Completing the square for He₄H₂⁹⁺ as a piece of the triangular lattice

Nuclei 1–6, of charges 2, 2, 1, 1, 2, 2, are fixed in the xy plane at (0,0), (0,2), (1,1), (3,1), (4,0) and (4,2), with x in units of 0.3 and y in units of 0.3√3. An electron in ℝ³, at distances r₁, …, r₆ from them, has H = −½Δ − 2/r₁ − 2/r₂ − 1/r₃ − 1/r₄ − 2/r₅ − 2/r₆ in atomic units. We bound its ground energy E from below by an inequality that holds point by point.

Bounds are rounded outwards (lower ones down, upper ones up), and the proved floor on W also leaves a small margin. Gaps, and the percentages of them closed, come from the printed numbers.

For any real vector field F, ‖∇ψ + Fψ‖² ≥ 0 shows that E is at least the infimum of W = V + ½div F − ½|F|², V being H's potential. With unit vectors uᵢ pointing away from the nuclei, div uᵢ = 2/rᵢ. So F = 2u₁ + 2u₂ + u₃ + u₄ + 2u₅ + 2u₆ cancels V exactly, but reaches |F| = 10 far away and proves only E ≥ −50.

The point group D₂h makes the sites within {1,2,5,6} and {3,4} equivalent. The distances are
site | to 1 | to 2 | to 3 | to 4 | to 5 | to 6
1 | 0 | 1.04 | 0.6 | 1.04 | 1.2 | 1.59
3 | 0.6 | 0.6 | 0 | 0.6 | 1.04 | 1.04

Keep those cusps but let F = Σ fᵢuᵢ weaken with tᵢ = rᵢ/(rᵢ + 0.8). Then V + ½div F = Σ [(fᵢ − Zᵢ)/rᵢ + ½uᵢ·∇fᵢ], Zᵢ being the charges. Tuning the coefficients, and then searching among round ones nearby, gives
f₁ = 2 − 4t₁ − 9t₁² + 2.5t₁t₂ + 1.5t₁t₃ + t₁t₄ + 2t₁t₅ − 2t₁t₆,
f₃ = 1 − 2.5t₃ + 0.5t₃² + 3.5t₃(t₁+t₂) + 2t₃t₄ + 3t₃(t₅+t₆),
and the others by symmetry. Far away every t is 1, so Σ fᵢ = 4×(−6) + 2×14 = 4 and W = −8. At some nearer points, in floating point, with W from the two rounded columns before it:
point | all tᵢ | all fᵢ | V + ½div F | ½F² | W
centroid | 0.50 0.50 0.27 0.27 0.50 0.50 | −1.26 −1.26 2.27 2.27 −1.26 −1.26 | −11.168 | 0.000 | −11.168
midway 1–3 | 0.27 0.50 0.27 0.50 0.57 0.62 | 0.80 −1.39 2.34 3.39 −2.05 −2.14 | −10.714 | 0.177 | −10.891
midway 1–2 | 0.39 0.39 0.27 0.53 0.62 0.62 | −0.21 −0.21 2.41 3.66 −2.32 −2.32 | −9.675 | 1.629 | −11.304
midway 1–4 | 0.39 0.53 0.27 0.39 0.50 0.57 | −0.19 −1.61 2.33 2.88 −1.21 −1.91 | −10.775 | 0.710 | −11.485
midway 1–5 | 0.43 0.60 0.43 0.43 0.43 0.60 | −0.41 −2.15 3.25 3.25 −0.41 −2.15 | −9.851 | 1.830 | −11.681
At a nucleus W stays finite, but can depend on the direction of approach: −10.06 ± 0.42 at 1 and −10.65 ± 0.62 at 3. The lowest value that a search finds is −11.808, at the distances 0.70, 0.69, 0.34, 0.68, 1.1, 1.1 from the nuclei. Points prove nothing between them, so interval arithmetic covers space, up to symmetry, with about 200000 boxes, and proves W ≥ −11.82 in all of them and beyond. Hence E ≥ −11.82.

W is concave in the coefficients, so tuning them is a convex problem. The proved floors below come from unrounded coefficients, tuned with a penalty on their size and a margin far away to spare boxes; the last column is the optimum without those, on sample points and uncertified. If ten million boxes give no proof, the penalty is raised, and the table counts only the last try. Gaps are measured from the top of −11.3734 ≤ E ≤ −11.3687, which 17 Sturmian shells give in 2.7 s.
terms in fᵢ | coefficients | E ≥ | gap/(−E) | boxes | time | optimum
tᵢ | 2 | −15.3 | 35% | 6000 | 0.4 s | −15.2
up to tᵢ² | 4 | −13.3 | 17% | 20000 | 0.2 s | −13.2
up to tᵢ⁴ | 8 | −12.8 | 13% | 1000000 | 2.1 s | −12.7
up to tᵢ², tᵢtⱼ | 12 | −11.6 | 2.0% | 800000 | 3.6 s | −11.58
up to tᵢ³, tᵢtⱼ | 14 | −11.455 | 0.76% | 4000000 | 20 s | −11.453
up to tᵢ⁴, tᵢtⱼ, tᵢ²tⱼ, tᵢtⱼ² | 32 | −11.455 | 0.76% | 2000000 | 10 s | −11.390
Row 6's own tuning proved only −11.49, so it shows the floor of an earlier field in its family.

From the optimum −13.2, two more powers of tᵢ close 27% of the gap, and the products tᵢtⱼ instead close 88%. Leaving out one product and its symmetric partners lowers the optimum −11.58 to −11.69 for t₁t₃ (0.6 apart) and −11.64 for t₁t₆ (1.59 apart), but widens the fourth row's optimal gap by under a fifth for t₁t₂ (1.04 apart), t₁t₄ (1.04 apart), t₁t₅ (1.2 apart) or t₃t₄ (0.6 apart).